Width of the third band of the optical superlattice 6 cos 4x − 5 cos 6x

An atom on the infinite line has H = −d²/dx² + V with V = 6 cos 4x − 5 cos 6x, of period π, in recoil units. Bound the width of band 3, counting the lowest as 1.

Bounds are rounded outwards (lower ones down, upper ones up). Percentages, and bounds on the width for this V, come from the printed numbers.

V is even, so by Floquet theory gap n lies between the levels aₙ and bₙ that grow out of cos nx and sin nx. Band 3 runs from max(a₂, b₂) to min(a₃, b₃), and bounding all four as below shows that these are a₂ and a₃. Subdividing the period proves V ≥ v = −8.93, against −11 from the amplitudes alone.

a₂ is the second level among 1, cos 2x, cos 4x, …, where
V × 1 = 6 cos 4x − 5 cos 6x
V cos 2x = 3 cos 2x − 2.5 cos 4x + 3 cos 6x − 2.5 cos 8x
V cos 4x = 3 − 2.5 cos 2x + 3 cos 8x − 2.5 cos 10x
V cos 6x = −2.5 + 3 cos 2x + 3 cos 10x − 2.5 cos 12x
Twice the mean of f(H − E)g, for f and g up to cos 6x, is the matrix

  [−2E, 0, 6, −5]
  [0, 7 − E, −2.5, 3]
  [6, −2.5, 16 − E, 0]
  [−5, 3, 0, 36 − E]

At E = 6.3 its pivots in Gaussian elimination (exact in sign) are −12.6, 0.700, 3.63 and −0.311. As two are negative, min–max gives a₂ < 6.3. On the omitted waves H − E ≥ q² + v − E, where q ≥ 8 is the wave number. So the Schur complement is at least the matrix minus Σ uuᵀ/(q² + v − E), with u each wave's column of couplings. For the lower bound take E = 6.21:

omitted | u | denominator
cos 8x | (0, −2.5, 3, 0) | 64 − 8.93 − 6.21 = 48.86
cos 10x | (0, 0, −2.5, 3) | 100 − 8.93 − 6.21 = 84.86
cos 12x | (0, 0, 0, −2.5) | 144 − 8.93 − 6.21 = 128.86

The entries that change are
(2, 2): 0.79 − 6.25/48.86 ≈ 0.6621
(2, 3): −2.5 + 7.5/48.86 ≈ −2.3465
(3, 3): 9.79 − 9/48.86 − 6.25/84.86 ≈ 9.5321
(3, 4): 0 + 7.5/84.86 ≈ 0.0884
(4, 4): 29.79 − 9/84.86 − 6.25/128.86 ≈ 29.6354

The pivots become −12.4, 0.662, 4.11 and 1.29. As only one is negative, a₂ ≥ 6.21.

a₃ is the second level among cos x, cos 3x, cos 5x, …, where
V cos x = 3 cos 3x + 0.5 cos 5x − 2.5 cos 7x
V cos 3x = 3 cos x − 2.5 cos 3x + 3 cos 7x − 2.5 cos 9x
V cos 5x = 0.5 cos x + 3 cos 9x − 2.5 cos 11x
V cos 7x = −2.5 cos x + 3 cos 3x + 3 cos 11x − 2.5 cos 13x
Up to cos 7x the matrix is

  [1 − E, 3, 0.5, −2.5]
  [3, 6.5 − E, 0, 3]
  [0.5, 0, 25 − E, 0]
  [−2.5, 3, 0, 49 − E]

At E = 7.75 its pivots are −6.75, 0.0833, 16.7 and −2.27. As two are negative, a₃ < 7.75. For the lower bound take E = 7.66:

omitted | u | denominator
cos 9x | (0, −2.5, 3, 0) | 81 − 8.93 − 7.66 = 64.41
cos 11x | (0, 0, −2.5, 3) | 121 − 8.93 − 7.66 = 104.41
cos 13x | (0, 0, 0, −2.5) | 169 − 8.93 − 7.66 = 152.41

The entries that change are
(2, 2): −1.16 − 6.25/64.41 ≈ −1.25703
(2, 3): 0 + 7.5/64.41 ≈ 0.11644
(3, 3): 17.34 − 9/64.41 − 6.25/104.41 ≈ 17.14041
(3, 4): 0 + 7.5/104.41 ≈ 0.07183
(4, 4): 41.34 − 9/104.41 − 6.25/152.41 ≈ 41.21279

The pivots become −6.66, 0.0943, 15.9 and 1.93. As only one is negative, a₃ ≥ 7.66.

So 1.36 ≤ a₃ − a₂ ≤ 1.54. With other numbers of waves in each sector:

waves | a₂ | a₃ | uncertainty/width | time
2 | [5.4, 7.1] | [7.64, 7.82] | 130% | 2 ms
3 | [6.14, 6.50] | [7.64, 7.82] | 37% | 2 ms
4 | [6.218, 6.299] | [7.663, 7.747] | 11% | 2 ms
5 | [6.2296, 6.2356] | [7.67322, 7.67356] | 0.44% | 2 ms
6 | [6.23018, 6.23090] | [7.67322, 7.67351] | 0.070% | 2 ms
7 | [6.230225, 6.230249] | [7.673240, 7.673270] | 0.0037% | 2 ms
8 | [6.2302260, 6.2302287] | [7.67324186, 7.67324203] | 0.00020% | 2 ms

The width therefore lies in [1.44301316, 1.44301603], about 29% of the free value 9 − 4. Against a₃ ≈ 7.67324, the upper bound from four waves, 7.74643, is 0.07319 too high and the lower one, 7.66328, is 0.00996 too low. Using the smallest denominator throughout would leave it 0.01009 too low. Aronszajn's projection of V − v on the same waves leaves it 0.00665 too low.

A band's Wannier function is centred on x = 0 if its two edges have the same parity, and on π/2 otherwise (Kohn, Zak). Certified with up to 24 waves, and rounded outwards:

band | bottom | top | centre
1 | a₀ ≥ −1.48 | b₁ ≤ −0.97 | π/2
2 | a₁ ≥ −0.59 | b₂ ≤ 0.22 | π/2
3 | a₂ ≥ 6.23 | a₃ ≤ 7.68 | 0
4 | b₃ ≥ 11.77 | b₄ ≤ 16.18 | 0
5 | a₄ ≥ 17.20 | a₅ ≤ 24.79 | 0

Changing one amplitude:

amplitude of cos 6x | width of band 3
5 | [1.44, 1.45]
0 | [3.04, 3.05]
−2.5 | [2.13, 2.14]
−5 | [1.44, 1.45]
−10 | [0.607, 0.608]
−15 | [0.237, 0.238]